Covering a molecule with small reduced density matrices: four C–C π bonds of cis-hex-3-ene-1,5-diyne

cis-hex-3-ene-1,5-diyne (C₆H₄, SMILES C#C/C=C\C#C, with its heavy atoms numbered from the left). It lies in the yz plane. Bond lengths in Å: C1–C2, C5–C6 1.20. We keep 8 electrons in 8 localized RHF/6-31G orbitals, and freeze the other 32. Filled in the mean field: 1 = πx(C1–C2), 2 = πx(C5–C6), 3 = π(C1–C2), 4 = π(C5–C6). Empty: 5 = πx*(C1–C2), 6 = πx*(C5–C6), 7 = π*(C1–C2), 8 = π*(C5–C6).

H = Σ h_pq E_pq + ½ Σ (pq|rs)(E_pq E_rs − δ_qr E_ps), where E_pq = a_p†a_q + b_p†b_q, and a and b annihilate up and down electrons. Our bounds are for this finite model, defined by these rounded integrals, with h_pq = h_qp, (pq|rs) = (qp|rs) = (rs|pq) and all others zero. Repulsion integrals under 3 were replaced by their mean field. All energies are in millihartree.
h11 = −2317, h22 = −2317, h33 = −2335, h44 = −2335, h55 = −1960, h66 = −1960, h77 = −1982, h88 = −1982, h12 = 8, h15 = 66, h16 = 4, h25 = −4, h26 = −66, h34 = 11, h37 = 77, h38 = −1, h47 = 1, h48 = −77, h56 = −6, h78 = −13
(11|11) = 467, (11|22) = 147, (11|33) = 434, (11|44) = 149, (11|55) = 477, (11|66) = 148, (11|77) = 447, (11|88) = 149, (22|22) = 467, (22|33) = 149, (22|44) = 434, (22|55) = 148, (22|66) = 477, (22|77) = 149, (22|88) = 447, (33|33) = 477, (33|44) = 152, (33|55) = 447, (33|66) = 149, (33|77) = 488, (33|88) = 152, (44|44) = 477, (44|55) = 149, (44|66) = 447, (44|77) = 152, (44|88) = 488, (55|55) = 511, (55|66) = 149, (55|77) = 476, (55|88) = 150, (66|66) = 511, (66|77) = 150, (66|88) = 476, (77|77) = 523, (77|88) = 152, (88|88) = 523
(13|13) = 19, (15|15) = 135, (17|17) = 14, (24|24) = 19, (26|26) = 135, (28|28) = 14, (35|35) = 14, (37|37) = 141, (46|46) = 14, (48|48) = 141, (57|57) = 20, (68|68) = 20
(11|15) = −6, (11|16) = 12, (11|25) = 11, (11|26) = 15, (11|37) = −6, (11|38) = 5, (11|47) = 3, (11|48) = 16, (22|15) = −15, (22|16) = −11, (22|25) = −12, (22|26) = 6, (22|37) = −16, (22|38) = −3, (22|47) = −5, (22|48) = 6, (33|16) = 11, (33|25) = 10, (33|26) = 15, (33|38) = 5, (33|47) = 3, (33|48) = 16, (44|15) = −15, (44|16) = −10, (44|25) = −11, (44|37) = −16, (44|38) = −3, (44|47) = −5, (55|15) = −5, (55|16) = 12, (55|25) = 12, (55|26) = 16, (55|37) = −5, (55|38) = 5, (55|47) = 3, (55|48) = 17, (66|15) = −16, (66|16) = −12, (66|25) = −12, (66|26) = 5, (66|37) = −17, (66|38) = −3, (66|47) = −5, (66|48) = 5, (77|15) = −7, (77|16) = 11, (77|25) = 11, (77|26) = 16, (77|37) = −9, (77|38) = 5, (77|47) = 3, (77|48) = 17, (88|15) = −16, (88|16) = −11, (88|25) = −11, (88|26) = 7, (88|37) = −17, (88|38) = −3, (88|47) = −5, (88|48) = 9
(12|15) = 6, (12|26) = −6, (12|37) = 5, (12|48) = −5, (13|57) = 18, (15|16) = 3, (15|26) = −5, (15|37) = 110, (15|48) = −6, (15|56) = 6, (17|35) = 14, (24|68) = 18, (25|26) = 3, (26|37) = −6, (26|48) = 110, (26|56) = −6, (28|46) = 14, (37|48) = −7, (37|56) = 5, (48|56) = −5

We want to raise a lower bound on the energy E of the lowest singlet by treating small clusters of orbitals exactly. Which clusters should they be, and how much does it matter that they agree where they overlap? The variational 2-RDM (two-electron reduced density matrix) lower bound, or bootstrap, is a semidefinite program. Its unknowns are the one- and two-body moments (expectation values), and it minimizes ⟨H⟩ under conditions that the true state meets. The moments that it finds, the minimizer, need not be those of any state. They can be taken real, and averaged over spin rotations and the changes of orbitals' signs that leave H unchanged. We start with the sum rules ⟨N⟩ = 8, ⟨E_pq N⟩ = 8⟨E_pq⟩ and ⟨S²⟩ = 0, and with ⟨O†O⟩ ≥ 0 for every O that removes two electrons (the P condition), adds two (Q) or moves one (G). At each step we try several further conditions, and keep the cheapest that gains at least three quarters as much as the best.

For orbital 1, say, α1 = a1†a1, β1 = b1†b1, α1′ = 1 − α1, n1 = E11, m1 = 2 − n1, S1 is its spin, and z1 and d1 project on zero and double occupation. A configuration lists the number of electrons in each orbital. The upper bound comes from a trial state, here the lowest singlet eigenvector, at −11069.905. Its main configurations, with their weights rounded down, are 22220000 89.2%, 12121010 1.9%, 21210101 1.9%, 22020020 1.6%, 22200002 1.6%, 02222000 1.4%. Numbers are computed in floating point unless they are called proved. Proved bounds are rounded outwards. Unproved energies and gains can be off by 1 in their last digit, as we round them so that they add up. Working uses the printed numbers, an expectation value given without working uses the unrounded moments, and a 0 may be a small number rounded.

Step 1. P, Q and G give −11074.339, which leaves a gap of 4.434. We show a few of the moments, rounded, in units of 10⁻⁴. We mostly pick ones that differ a lot from the trial state's, or that a test below depends on.
moment | meaning | trial state | minimizer
m1n6 | holes in πx(C1–C2) times electrons in πx*(C5–C6) | 31 | 534
m2m4 | holes in πx(C5–C6) times holes in π(C5–C6) | 265 | 308
m2n5 | holes in πx(C5–C6) times electrons in πx*(C1–C2) | 31 | 534
m2n6 | holes in πx(C5–C6) times electrons in πx*(C5–C6) | 872 | 961
n5n6 | electrons in πx*(C1–C2) times electrons in πx*(C5–C6) | 31 | 538
E51E73 | electrons from πx(C1–C2) to πx*(C1–C2) and from π(C1–C2) to π*(C1–C2) | −2764 | −2961
E62E84 | electrons from πx(C5–C6) to πx*(C5–C6) and from π(C5–C6) to π*(C5–C6) | −2764 | −2961
Against the trial state, the minimizer changes the terms of H that move no electrons by +8.82. Among the others, it saves most on moving two electrons from πx(C1–C2) and π(C1–C2) to πx*(C1–C2) and π*(C1–C2) (−4.33), then two electrons from πx(C5–C6) and π(C5–C6) to πx*(C5–C6) and π*(C5–C6) (−4.33), then a pair from π(C1–C2) to π*(C1–C2) (−1.87).
With K = n5 + n6 + n7 + n8 electrons excited, ⟨K(K − 1)⟩/⟨K⟩ would be 1 for double excitations alone. It is 1.21 in the trial state and 1.92 in the minimizer, whose excitations come in larger bunches.

Erdahl's T1 condition is ⟨O†O + OO†⟩ ≥ 0 for any sum O of products of three annihilators. The three-body terms cancel. T2 is like T1, but for products of a creator followed by two annihilators. The negative eigenvalues of the whole T1 matrix, over spin orbitals, add up to −4220 in those units, with most weight on products of the orbitals 157 (5%), 268 (5%), 357 (4%) and 468 (4%). Those of T2 add up to −20588, led by 5†15 (2%), 6†26 (2%), 5†26 (2%) and 6†15 (2%).

To find the numbered tests, we scan thousands of simple inequalities at the minimizer, and pick a few that it breaks, favouring short ones with a large estimated gain.

(1) This tests the amplitude for moving two electrons from πx(C5–C6) and πx*(C5–C6) to π(C5–C6) and π*(C5–C6) with the T2 operators u = b4†a2a6 and v = b2†a2a8, writing (u,v) for ⟨u†v + vu†⟩.
(u,u) = ⟨α2β4′α6 + α2′β4α6′⟩ = ⟨½ m2 − ¼ m2m4 − ¼ m2n6 + ¼ m4n6 + ⅓ S2·S4 + ⅓ S2·S6 + ⅓ S4·S6⟩ = ½(597) − ¼(308) − ¼(961) + ¼(285) + ⅓(−83) + ⅓(−146) + ⅓(56) ≈ −5.2, which is already impossible
(v,v) = ⟨α2β2′α8 + α2′β2α8′⟩ = ⟨½ m2 − z2 + ⅔ S2·S8⟩ = ½(597) − 184 + ⅔(58) ≈ 153
(u,v) = ⟨−a8†b4†b2a6⟩ = ⟨−⅓ E42E86 − ⅙ E82E46⟩ = −⅓(−82) − ⅙(−27) ≈ 32
For O = 6u − v, (O,O) = 36(−5.2) + 153 − 12(32) ≈ −418, which is impossible. The trial state gives 19.8.

We can ask that a few orbitals have a positive reduced density matrix, with only the electron numbers and spins that the other orbitals can complete. Its higher moments are new unknowns, shared with any other condition on those orbitals.
A condition's cost is its number of Lagrange multipliers: one for an equation or inequality, and r(r + 1)/2 for each spin block with r rows, which makes 6304 for P, Q and G. Its least eigenvalue is that of its matrix at the current minimizer, in the moments' units, with a row for each distinct product of operators. Its gain is the rise in the bound when we add it and solve again. A density matrix has a row for each allowed state. Higher moments are chosen to make the least eigenvalue as large as possible, even where kept conditions share them.
We rank the small sets of orbitals by an estimate of their gain, and try the leading ones and a few others. Once we have kept two sets of four orbitals, we rank only sets of three, and try a set of four only if a test points to it or it was a runner-up in the last step.
condition | cost | least eigenvalue | gain
density matrix of {1,3,5} | 105 | −0.89 | 0.126
density matrix of {1,3,7} | 105 | −0.93 | 0.112
density matrix of {2,3,8} | 105 | −2.4 | 0.005
density matrix of {2,4,6} | 105 | −0.89 | 0.126
density matrix of {1,3,5,7} | 945 | −0.53 | 1.547
density matrix of {2,4,6,8} | 945 | −0.53 | 1.547
We keep the density matrix of {1,3,5,7}, and the gap falls to 2.887.

T2′ extends T2 by letting each of its two squares add its own single annihilators, on any of the same orbitals, to O. Braces limit O to some orbitals. Doublet or quartet limits O to that spin. An independent density matrix keeps its higher moments to itself, which matters only if it has two or more orbitals in common with another. Occupation probabilities are only the diagonal of a density matrix: each pattern of up and down electrons on the orbitals gets a nonnegative probability. Three-positivity is ⟨O†O⟩ ≥ 0 for every O with terms of degree one and three, with the three-body moments as new unknowns.
How much of that density matrix was needed? Each of these follows from it, and is tried in its place.
condition | cost | least eigenvalue | gain | part of its gain
occupation probabilities of {1,3,5,7} | 136 | −0.08 | 0.017 | 1%
T1 on {1,3,5,7} | 220 | −17 | 0.462 | 30%
quartet T2 on {1,3,5,7} | 300 | −16 | 0.515 | 33%
density matrices of {1,3,5}, {1,3,7}, {1,5,7} and {3,5,7} | 420 | −0.93 | 0.309 | 20%
independent density matrices of {1,3,5}, {1,3,7}, {1,5,7} and {3,5,7} | 420 | – | 0.298 | 19%
T2′ on {1,3,5,7} | 2928 | −36 | 1.137 | 73%
T1 on {1,3,5,7} plus T2′ on {1,3,5,7} | 3148 | – | 1.137 | 73%
three-positivity on {1,3,5,7} | 5732 | −26 | 1.545 | over 99%

Step 2.
moment | meaning | trial state | minimizer
m1m2 | holes in πx(C1–C2) times holes in πx(C5–C6) | 30 | 492
m2n5 | holes in πx(C5–C6) times electrons in πx*(C1–C2) | 31 | 503
n5n6 | electrons in πx*(C1–C2) times electrons in πx*(C5–C6) | 31 | 497
E21E65 | electrons from πx(C1–C2) to πx(C5–C6) and from πx*(C1–C2) to πx*(C5–C6) | 0 | 146
E62E84 | electrons from πx(C5–C6) to πx*(C5–C6) and from π(C5–C6) to π*(C5–C6) | −2764 | −2962
⟨K(K − 1)⟩/⟨K⟩ is 2.00, against 1.21 in the trial state.

(2) This tests the amplitude for moving two electrons from πx(C1–C2) and πx*(C1–C2) to πx(C5–C6) and πx*(C5–C6) with the T2 operators u = b1†a2a6 and v = b2†a2a5.
(u,u) = ⟨β1′α2α6 + β1α2′α6′⟩ = ⟨½ m2 − ¼ m1m2 + ¼ m1n6 − ¼ m2n6 + ⅓ S1·S2 + ⅓ S1·S6 + ⅓ S2·S6⟩ = ½(598) − ¼(492) + ¼(491) − ¼(964) + ⅓(17) + ⅓(−42) + ⅓(−146) = 0.75
(v,v) = ⟨α2β2′α5 + α2′β2α5′⟩ = ⟨½ m2 − z2 + ⅔ S2·S5⟩ = ½(598) − 186 + ⅔(−29) ≈ 94
(u,v) = ⟨−a6†b2†b1a5⟩ = ⟨−⅓ E21E65 − ⅙ E61E25⟩ = −⅓(146) − ⅙(199) ≈ −82
For O = 2u + v, (O,O) = 4(0.75) + 94 + 4(−82) = −231, which is impossible. The trial state gives 149.

condition | cost | least eigenvalue | gain if independent | gain
density matrix of {2,3,7} | 105 | 0.05 | 0.000 | 0.000
density matrix of {2,4,8} | 105 | −1.0 | – | 0.126
density matrix of {2,6,8} | 105 | −0.77 | – | 0.099
density matrix of {4,6,8} | 105 | −0.54 | – | 0.082
density matrix of {1,2,5,6} | 945 | −2.6 | 0.152 | 0.288
density matrix of {2,4,6,8} | 945 | −0.54 | – | 1.245
We keep the density matrix of {2,4,6,8}, and the gap falls to 1.642.

Step 3.
moment | meaning | trial state | minimizer
m1m2 | holes in πx(C1–C2) times holes in πx(C5–C6) | 30 | 523
m1n6 | holes in πx(C1–C2) times electrons in πx*(C5–C6) | 31 | 476
E21E65 | electrons from πx(C1–C2) to πx(C5–C6) and from πx*(C1–C2) to πx*(C5–C6) | 0 | 117
E51E73 | electrons from πx(C1–C2) to πx*(C1–C2) and from π(C1–C2) to π*(C1–C2) | −2764 | −2839
E62E84 | electrons from πx(C5–C6) to πx*(C5–C6) and from π(C5–C6) to π*(C5–C6) | −2764 | −2839
⟨K(K − 1)⟩/⟨K⟩ is 2.10, against 1.21 in the trial state.

The negative eigenvalues of T1 add up to −4469, led by 157 (4%), 268 (4%), 135 (4%) and 246 (4%). Those of T2 add up to −21181, led by 1†26 (2%), 2†15 (2%), 5†26 (1%) and 6†15 (1%).

(3) This tests the amplitude for moving two electrons from πx(C1–C2) and πx*(C1–C2) to πx(C5–C6) and πx*(C5–C6) with the T2 operators u = b2†a1a5 and v = b1†a1a6.
(u,u) = ⟨α1β2′α5 + α1′β2α5′⟩ = ⟨½ m1 − ¼ m1m2 − ¼ m1n5 + ¼ m2n5 + ⅓ S1·S2 + ⅓ S1·S5 + ⅓ S2·S5⟩ = ½(561) − ¼(523) − ¼(882) + ¼(476) + ⅓(34) + ⅓(−143) + ⅓(−51) ≈ −5.1, which is already impossible
(v,v) = ⟨α1β1′α6 + α1′β1α6′⟩ = ⟨½ m1 − z1 + ⅔ S1·S6⟩ = ½(561) − 169 + ⅔(−51) = 77.5
(u,v) = ⟨−a6†b2†b1a5⟩ = ⟨−⅓ E21E65 − ⅙ E61E25⟩ = −⅓(117) − ⅙(185) ≈ −70
For O = 3u + 2v, (O,O) = 9(−5.1) + 4(77.5) + 12(−70) ≈ −576, which is impossible. The trial state gives 520.

condition | cost | least eigenvalue | gain if independent | gain
density matrix of {1,2,5} | 105 | −3.5 | 0.015 | 0.027
density matrix of {1,2,6} | 105 | −3.5 | 0.015 | 0.027
density matrix of {1,6,7} | 105 | −2.6 | 0.005 | 0.013
density matrix of {2,3,4} | 105 | −4.8 | 0.003 | 0.004
density matrix of {1,2,5,6} | 945 | −2.8 | 0.128 | 0.369
The last addition has raised the gain of the density matrix of {1,2,5,6} from 0.288 to 0.369. We keep the density matrix of {1,2,5,6}, and the gap falls to 1.273.

Step 4.
moment | meaning | trial state | minimizer
n7n8 | electrons in π*(C1–C2) times electrons in π*(C5–C6) | 35 | 385
S3·S8 | spin correlation of π(C1–C2) and π*(C5–C6) | 0 | −97
S4·S7 | spin correlation of π(C5–C6) and π*(C1–C2) | 0 | −97
E43E87 | electrons from π(C1–C2) to π(C5–C6) and from π*(C1–C2) to π*(C5–C6) | 0 | 106
E51E73 | electrons from πx(C1–C2) to πx*(C1–C2) and from π(C1–C2) to π*(C1–C2) | −2764 | −2806
Against the trial state, the minimizer changes the terms of H that move no electrons by +1.74. Among the others, it saves most on moving two electrons from πx(C1–C2) and π(C1–C2) to πx*(C1–C2) and π*(C1–C2) (−0.88), then two electrons from πx(C5–C6) and π(C5–C6) to πx*(C5–C6) and π*(C5–C6) (−0.88), then two electrons from πx(C1–C2) and π(C5–C6) to πx*(C1–C2) and π*(C5–C6) (−0.60).
⟨K(K − 1)⟩/⟨K⟩ is 1.76, against 1.21 in the trial state.

(4) This tests the amplitude for moving two electrons from π(C1–C2) and π*(C1–C2) to π(C5–C6) and π*(C5–C6) with the T2′ operators u = E78a4, v = a4E43 and w = n8a3.
(u,u) = ⟨n8 + ½ m4n7 − ½ m4n8 − ½ n7n8 − 2 S7·S8⟩ = 597 + ½(379) − ½(961) − ½(385) − 2(71) = −28.5, which is already impossible
(v,v) = ⟨m4 − z4 − 2 S3·S4⟩ = 597 − 189 − 2(77) = 254
(w,w) = ⟨n8 + 2 d8⟩ = 597 + 2(189) = 975
(u,v) = ⟨E43E87⟩ = 106
(u,w) = ⟨−½ E43E87⟩ = −½(106) = −53
(v,w) = ⟨½ m4n8⟩ = ½(961) = 480.5
For O = 2u − 2v + w, (O,O) = 4(−28.5) + 4(254) + 975 − 8(106) + 4(−53) − 4(480.5) = −1105, which is impossible. The trial state gives 1110.

condition | cost | least eigenvalue | gain if independent | gain
density matrix of {1,4,8} | 105 | −0.70 | 0.003 | 0.003
density matrix of {2,3,7} | 105 | −0.70 | 0.003 | 0.003
density matrix of {4,5,8} | 105 | −0.78 | 0.004 | 0.004
density matrix of {6,7,8} | 105 | −4.4 | 0.002 | 0.003
density matrix of {3,4,7,8} | 945 | −2.2 | 0.015 | 0.066
We keep the density matrix of {3,4,7,8}, and the gap falls to 1.207.

In one more step we solve with 5 conditions, but the one that we would keep narrows the gap by under 1%. We stop without it.

These four additions cost 3780. Leaving out each addition in turn would lose 1.347, 1.347, 0.391 and 0.066. For comparison, P, Q and G would leave 2.976 with all of T1 at a cost of 15792, or 1.144 with all of T2′ at a cost of 164856.

For the conditions that we kept, the Lagrange multipliers write H as a constant plus terms with nonnegative expectation values (a sum-of-squares certificate, too long to print). Rounding them and the trial state, checking in exact arithmetic and rounding the result outwards proves −11071.113 ≤ E ≤ −11069.905.
Evaluating the certificate in the trial state shows where the remaining gap is, rounded so as to add up: 0.023 in P, 0.013 in Q, 0.893 in G, 0.086 in the density matrix of {1,3,5,7}, 0.086 in the density matrix of {2,4,6,8}, 0.066 in the density matrix of {1,2,5,6} and 0.040 in the density matrix of {3,4,7,8}.